The band edge of a layered potential

(a) A particle on the line has H = −d²/dx² + V (ħ²/2m = 1). V is periodic, and each period has layers of widths w = (1/2, 1/2, 1/4, 1) and heights h = (0, 2, 8, 4). Enclose the bottom E₀ of the spectrum.
(b) As in (a), with h = (0, 2, 8, 6).

Bounds are rounded outwards (lower ones down, upper ones up), the free gap is rounded down, and the rank-one test's sum is rounded up. Percentages come from the rounded numbers as printed.

(a) The bottom belongs to a periodic function, and H ≥ V + W′ − W² for any W. The mean of V is μ = (1 + 2 + 4)/(9/4) = 28/9, an upper bound. With W′ = μ − V, W passes the interfaces at 0, 14/9, 19/9, 8/9, 0 plus a constant, so centring it gives E₀ ≥ 28/9 − (19/18)² = 647/324 > 1.996.

On one period −d²/dx² ≥ Δ(1 − |1⟩⟨1|), with Δ ≤ 4π²/(Σw)², the free gap, and |1⟩ the normalized constant. By Cauchy–Schwarz, H ≥ E if E < Δ and Σw/(h + Δ − E) ≤ Σw/Δ. Here 64π²/81 > 15/2 = Δ, and E = 29/12 passes the rank-one test: 6/61 + 6/85 + 3/157 + 12/109 ≤ 0.2982 ≤ 3/10. So E₀ ≥ 29/12 > 2.416.

For an upper bound let g be periodic with mean zero and g″ = V − μ, so that ∫Vg = −∫g′². At depth t in each layer, the first-order correction is
  g = 85/432 + 17t/18 − 14t²/9: ∫g′² = 223/1944, ∫g² = 3227/69120
  g = 121/432 − 11t/18 − 5t²/9: ∫g′² = 793/1944, ∫g² = 1439/124416
  g = −71/432 − 7t/6 + 22t²/9: ∫g′² = 421/3888, ∫g² = 2383/138240
  g = −131/432 + t/18 + 4t²/9: ∫g′² = 307/972, ∫g² = 11863/311040
In all ∫g′² = 409/432, ∫g² = 9425/82944 and ∫(V − μ)g² = −9313/233280. So 1 + g gives E₀ ≤ 28/9 + (−409/432 − 9313/233280)/(9/4 + 9425/82944) < 2.694.

So 2.416 ≤ E₀ ≤ 2.694, a gap of 66% of the depth below V's mean (0.423). Numerically (uncertified) E₀ ≈ 2.6886. On the same scale the lower bounds 1.996 and 2.416 miss it by 164% and 64%, and the upper bounds 3.112 and 2.694 by 100% and 1.3%.

(b) The mean of V is μ = (1 + 2 + 6)/(9/4) = 4, an upper bound. With W′ = μ − V, W passes the interfaces at 0, 2, 3, 2, 0 plus a constant, so centring it gives E₀ ≥ 4 − (3/2)² = 7/4 = 1.75.

Here 64π²/81 > 15/2 = Δ, and E = 23/8 passes the rank-one test: 4/37 + 4/53 + 2/101 + 8/85 ≤ 0.2975 ≤ 3/10. So E₀ ≥ 23/8 = 2.875.

At depth t in each layer, the first-order correction is
  g = 25/144 + 3t/2 − 2t²: ∫g′² = 7/24, ∫g² = 15809/207360
  g = 61/144 − t/2 − t²: ∫g′² = 13/24, ∫g² = 7001/207360
  g = −11/144 − 3t/2 + 2t²: ∫g′² = 13/48, ∫g² = 5669/414720
  g = −47/144 − t/2 + t²: ∫g′² = 7/12, ∫g² = 8861/103680
In all ∫g′² = 27/16, ∫g² = 9637/46080 and ∫(V − μ)g² = −47/320. So 1 + g gives E₀ ≤ 4 + (−27/16 − 47/320)/(9/4 + 9637/46080) < 3.2541.

So 2.8750 ≤ E₀ ≤ 3.2541, a gap of 50% of the depth below V's mean (0.751). Numerically (uncertified) E₀ ≈ 3.24871. On the same scale the lower bounds 1.7500 and 2.8750 miss it by 200% and 50%, and the upper bounds 4.0000 and 3.2541 by 100% and 0.72%.